Saturation field of competing exchange on the ruby lattice, J = (0.6, −1)

Spins 1/2 sit on the infinite ruby lattice (3.4.6.4). Its 2D cell has six sites (A1 to A6), and A4(0,1) is A4 shifted by (0,1) cells. Each cell's twelve bonds form two symmetry classes:
class 1, J₁ = 0.6: A1–A3, A1–A6, A2–A4, A2–A5, A3–A6, A4–A5 (making triangles)
class 2, J₂ = −1: A1–A2, A1–A4(0,1), A2–A3(−1,0), A3–A5(0,1), A4–A6(−1,0), A5–A6 (making hexagons)
H = Σ J Sᵢ·Sⱼ − h Σ Sᶻᵢ counts each bond once, with ħ = 1. Bound h*, the least h at which the fully polarized state is a ground state.

Bounds are rounded outwards (lower ones down, upper ones up), and a tiny safety margin can shift even round values. Gaps come from the printed bounds.

Let p₁, p₂ average the singlet projector Π = 1/4 − S·S by class, and n average ν = 1/2 − Sᶻ. A cell's energy exceeds the polarized state's by −3.6 p₁ + 6p₂ + 6hn. Since 0 ≤ Πᵢⱼ ≤ νᵢ + νⱼ, and the antiferromagnetic couplings sum to 1.2 at A1, h* ≤ 1.2.

Give a magnon, or one flipped spin, the amplitudes u = −3, −4, −3, 3, 3, 4 on A1, A2, A3, A4, A5, A6, changing sign with each step along the second axis. A bond's Π is then (Δu)²/2, and by class Σ(Δu)² is 4 × 7² = 196 and 4 × 1² = 4. So h* ≥ (0.6 × 196 − 4)/(2 × 68) = 71/85 > 0.835.

This optimized state lies below the polarized one for h under its entry, by interval arithmetic.
state | h* ≥
one magnon, with Bloch phases (120°, −120°) per cell | 0.899
A search for compact bound states of two, three or four magnons found none that beats one magnon.

Spread the coefficients of −3.6 p₁ + 6p₂ + 6hn over a cluster to make an operator W, perhaps with added terms whose weights cancel over equivalent places. If W ≥ 0, then summing its symmetry copies shows that no state lies below the polarized one, so h* ≤ h. Here is one of 12 clusters tried with tuned weights, the best trade-off of bound and simplicity in its size range:
I, A1 with its four neighbours: A1, A3, A6, A2, A4(0,1)
The table has the best h at which a search by Newton's method certified each, to 0.001, with the number of free weights in brackets.
cluster | sites | equal weights | tuned weights | added pair terms | added three-site terms | gap relative to 0.899 | seconds
I | 5 | 1.501 | 0.901 (3) | 0.901 (5) | 0.901 (6) | 0.22% | 0.2

At h = 0.91, number the sites of I from 1 to 5 and share out these weights evenly:
Π, class 1, total −3.6: −2.4 over 1–2, 1–3; −1.2 over 2–3
Π, class 2, total 6: 6 over 1–4, 1–5
ν, total 5.46: 1.8 over 1; 3.66 over 2, 3; 0 over 4, 5
With 1 to 5 flipped spins, W's lowest levels are 0.0042, 0.13, 0.34, 1.8, 5.5. Interval Cholesky factorization proves W ≥ 0.0042 outside the polarized state, where it vanishes, so h* ≤ 0.91. The table's 0.901 comes from a separate certificate at that h, with the weights tuned to seven decimals.

The best upper bound is the table's entry for I with tuned weights, whose certificate isn't printed. So 0.899 ≤ h* ≤ 0.901. The two sides are only 0.002 apart.